Lowest energy at 8 flux quanta per cell in a rectangular lattice with plane group p2mm

A spinless charge in the infinite plane has H = (−i∇ − A)² + V, with

V = −0.3 C₁ − 0.4 C₂
C₁ = cos y
C₂ = cos x cos y

The coordinates are the phases bᵢ·r of the cell's reciprocal basis, so ∇² = ∂x² + 2∂y², with energies in units of ħ²b₁²/2m. Reciprocal vectors G = (h, j) have integer entries, and |G|² = h² + 2j². Lengths are in units of 1/b₁. The field B = curl A is uniform, and B times the cell's area is 2π × 8. Bound the bottom E₀ of the spectrum.

Bounds are rounded outwards (lower ones down, upper ones up) unless marked ≈, and the factors exp(−X/2) and √(1 − exp(−X)) below are rounded up. Percentages come from the printed numbers.

The cell's area is 4π²/√2, so B ≈ 1.8006326, and without V the Landau levels are (2n + 1)B. Term by term, V ≥ v = −(0.3×1 + 0.4×1) = −0.7. Hence E₀ ≥ B + v ≥ 1.100. By the diamagnetic inequality, E₀ is also at least its value with no field, which plane waves put above −0.037. To mix the two, let K = (−i∇ − A)² ≥ B and write H = 0.9K + (0.1K + V). The bracket is at least the bottom of −0.1∇² + V, which plane waves put above −0.330. So E₀ ≥ 0.9B − 0.330 ≥ 1.290, better than either.

Let P project on the lowest Landau level. It turns a wave exp(iG·r) into exp(−X/2) times a unitary, with X = |G|²/2B. These are the waves of V and V²:

wave | G² | sum of coefficients' sizes ≤ | X | exp(−X/2) ≤
C₁ | 2 | 1 | 0.555 | 0.758
C₂ | 3 | 1 | 0.833 | 0.660
C₃ = cos x | 1 | 1 | 0.278 | 0.871
C₄ = cos 2x | 4 | 1 | 1.111 | 0.574
C₅ = cos 2y | 8 | 1 | 2.22 | 0.330
C₆ = cos x cos 2y | 9 | 1 | 2.50 | 0.287
C₇ = cos 2x cos 2y | 12 | 1 | 3.3322 | 0.189

So ‖PVP‖ ≤ 0.3×0.758 + 0.4×0.66 = 0.4914. Each wave leaks out of the level with amplitude √(1 − exp(−X)), so the squared coupling to higher levels is at most (0.3×0.653 + 0.4×0.752)² ≤ 0.247. It's also at most ‖PV²P‖, and
V² = 0.085 + 0.12 C₃ + 0.04 C₄ + 0.085 C₅ + 0.12 C₆ + 0.04 C₇
makes that at most 0.085 + 0.12×0.871 + 0.04×0.574 + 0.085×0.33 + 0.12×0.287 + 0.04×0.189 ≤ 0.283. The two blocks of H are at least B − 0.4914 ≥ 1.3092 and 3B + v ≥ 4.7018. The 2×2 matrix with that diagonal and squared coupling 0.247 gives E₀ ≥ 1.237, which is no improvement. From above, the level's Gaussian state damps each wave by exp(−X). Centred at (0, 0)π, where C₁ ≈ 1.00 and C₂ ≈ 1.00, it gives E₀ ≤ 1.455.

The unitaries for (1, 0) and (0, 1) commute up to exp(±2πi × 1/8), so they reduce to 8×8 clock and shift matrices, times phases exp(iθ₁) and exp(iθ₂). Now let P keep N levels. At each θ, Ritz's method gives an upper bound. Any E < (2N + 1)B + v is a lower one if no eigenvalue falls below it on subtracting [PV²P − (PVP)²]/[(2N + 1)B + v − E] (Schur). The best state's energy is stationary in θ, so a grid of half-spacing δ misses it by at most ½Σ|V(G)|(|h| + |j|)²δ² ≈ 0.950δ², an allowance that the lower bounds include.

N | (2N + 1)B + v | E₀ ≥ | E₀ ≤ | width/(B − E₀) | allowance for θ | time
1 | 4.70 | 1.408 | 1.429 | 5.4% | 0.00045 | 0.3 s
2 | 8.30 | 1.4136 | 1.4168 | 0.83% | 5.0×10⁻⁵ | 2.0 s
4 | 15.51 | 1.414108 | 1.414196 | 0.023% | 5.0×10⁻⁵ | 3.3 s
8 | 29.91 | 1.414111 | 1.414162 | 0.013% | 5.0×10⁻⁵ | 9.1 s

So 1.414111 ≤ E₀ ≤ 1.414162, and the lattice lowers the energy by between 0.386470 and 0.386522. The lowest level's upper bound alone finds 96% of the proved 0.386470. At other fields:

flux quanta | B | E₀ | B − E₀
0 | 0 | [−0.037, −0.036] | [0.036, 0.037]
4 | 0.9003 | [0.653, 0.656] | [0.244, 0.248]
8 | 1.8006326 | [1.414111, 1.414162] | [0.386470, 0.386522]
16 | 3.6013 | [3.089, 3.091] | [0.510, 0.513]